Flux 0 or π in the Hubbard model on a chain with triangles and six sites per cell

Spin-½ electrons move on an infinite one-dimensional lattice with sites A, B, C, D, E and F in each cell. Each cell's bonds, with the far end's cell offset in brackets, are of four types:
  α: A–D, A–E, C–D, C–E
  β: B–F
  γ: D–E
  δ: E–F, B–D(1)
Coordination numbers are 2 for A, B, C and F, and 4 for D and E.

  H = −Σ_bonds t T_ij + Σ_sites U d_i,

with T_ij = Σ_σ (c†_iσ c_jσ + h.c.), n_i = n_i↑ + n_i↓ and d_i = n_i↑ n_i↓. Here t = 1 and U = 8. In a second model t has the opposite sign on A–E and C–D, in every cell. Which has the lower ground-state energy per site e, at n = 2/3, 5/6, 1, 4/3 and 3/2 electrons per site?

Bounds are rounded outwards (lower ones down, upper ones up). Gaps come from the printed numbers.

Only the product of signs around a ring matters. The mean diagonal element of the k-th power of the matrix −t_ij sums closed walks of k steps. For k = 2 to 5 it is 8/3, −2, 44/3 and −70/3 in the first model, and 8/3, 2, 44/3 and 70/3 in the second, so rings of three sites tell them apart.

Lower bounds come from Anderson's argument. In a symmetry-averaged state equivalent terms have equal means, so one cell of H − μ Σ n_i has the same mean as any cluster operator h with the same total coefficient for each type of term. That mean is at least the lowest level of h over all particle numbers, or the sum of these if several clusters share h. The equivalent sites are A ~ C, B ~ F and D ~ E. In the second model the symmetries may change signs of c, so within a type a hopping on a reversed bond counts with a minus sign. The coefficients are optimized on the sites A0 D0 E0 F0 (I) and B0 E0 F0 D1 (II), and then on B0 F0 A1 B1 C1 D1 E1 F1, there with T_ij and S_i·S_j allowed on further pairs (S_i the spin at i), in 4 s a point. Sites are named by position, so B1 is site B of cell 1. Upper bounds are from matrix-product states of bond dimension up to 56. The gap between the two is given relative to the energy that the upper bound gains over uncorrelated sites, filled at random so as to minimize just the on-site terms.

For the first model at n = 1, with sites numbered from 1 as listed, the coefficients on four sites, at μ = 4.3, round to
  h on I = −1.48 T_12 − 2.52 T_13 − T_23 − 0.99 T_34 + 16 d_1 + 1.04 d_4 + 1.19 d_2 + 14.22 d_3 − 8.6 n_1 + 0.16 n_4 − 0.76 n_2 − 7.17 n_3.
  h on II = −T_13 − 1.01(T_14 + T_23)/2 + 14.96(d_1 + d_3)/2 + 0.59(d_2 + d_4)/2 − 8.76(n_1 + n_3)/2 − 0.67(n_2 + n_4)/2.
With 0, 1, 2, … electrons the lowest levels are about 0.00, −10.85, −18.16, −18.671, −18.670, −17.86, −16.59, −10.11, −0.29 on I; 0.00, −5.43, −9.39, −9.82, −10.217, −10.215, −10.177, −7.47, −3.31 on II. The proved minima give e ≥ [−18.6711 − 10.2171 + 4.3 × 6]/6 = −0.5147. A separate certificate, not shown, has less rounded coefficients, and its own minima over all particle numbers give −0.5145.

For the second, the coefficients on four sites, at μ = 3.7, round to
  h on I = −1.48 T_12 + 2.52 T_13 − T_23 − 0.99 T_34 + 16 d_1 + 1.04 d_4 + 1.19 d_2 + 14.22 d_3 − 7.4 n_1 − 1.21 n_4 − 0.42 n_2 − 7.06 n_3.
  h on II = −T_13 − 1.01(T_14 + T_23)/2 + 14.96(d_1 + d_3)/2 + 0.59(d_2 + d_4)/2 − 6.19(n_1 + n_3)/2 + 0.08(n_2 + n_4)/2.
The levels are about 0.00, −9.83, −16.31, −17.59, −18.390, −18.399, −17.88, −10.58, 0.27 on I; 0.00, −4.16, −6.857, −6.895, −6.897, −6.50, −6.07, −2.11, 3.33 on II. The proved minima give e ≥ [−18.3992 − 6.8972 + 3.7 × 6]/6 ≥ −0.5161. A separate certificate with less rounded coefficients gives −0.5145.

The table's other lower bounds, including all those on 8 sites, come from separate certificates that are not shown. Unless stated otherwise, what follows uses the better lower bound in each row.
n | model | lower bound, 4 sites | lower bound, 8 sites | upper bound | uncorrelated sites | gap
2/3 | first | −1.0992 | −0.8770 | −0.8692 | 0 | 0.90%
2/3 | second | −0.9077 | −0.7977 | −0.7742 | 0 | 3.0%
5/6 | first | −0.9227 | −0.7362 | −0.7246 | 0 | 1.6%
5/6 | second | −0.7893 | −0.6706 | −0.6486 | 0 | 3.4%
1 | first | −0.5145 | −0.3741 | −0.3640 | 0 | 2.8%
1 | second | −0.5145 | −0.3740 | −0.3640 | 0 | 2.7%
4/3 | first | 1.7589 | 1.8690 | 1.8924 | 2.6667 | 3.0%
4/3 | second | 1.5674 | 1.7897 | 1.7975 | 2.6667 | 0.90%
3/2 | first | 3.1398 | 3.2169 | 3.2538 | 4.0000 | 4.9%
3/2 | second | 2.8947 | 3.0586 | 3.0728 | 4.0000 | 1.5%

The second energy minus the first lies, at
  n = 2/3: between −0.7977 + 0.8692 = 0.0715 and −0.7742 + 0.8770 = 0.1028, so the first model is lower.
  n = 5/6: between −0.6706 + 0.7246 = 0.054 and −0.6486 + 0.7362 = 0.0876, so the first model is lower.
  n = 1: between −0.3740 + 0.3640 = −0.01 and −0.3640 + 0.3741 = 0.0101, so these bounds do not decide. The energies are in fact equal: up to signs of c the second model reverses every t, and so does particle–hole conjugation.
  n = 4/3: between 1.7897 − 1.8924 = −0.1027 and 1.7975 − 1.8690 = −0.0715, so the second model is lower.
  n = 3/2: between 3.0586 − 3.2538 = −0.1952 and 3.0728 − 3.2169 = −0.1441, so the second model is lower.
The 4-site bounds already decide n = 3/2. By continuity the two energies cross between n = 5/6 and 4/3.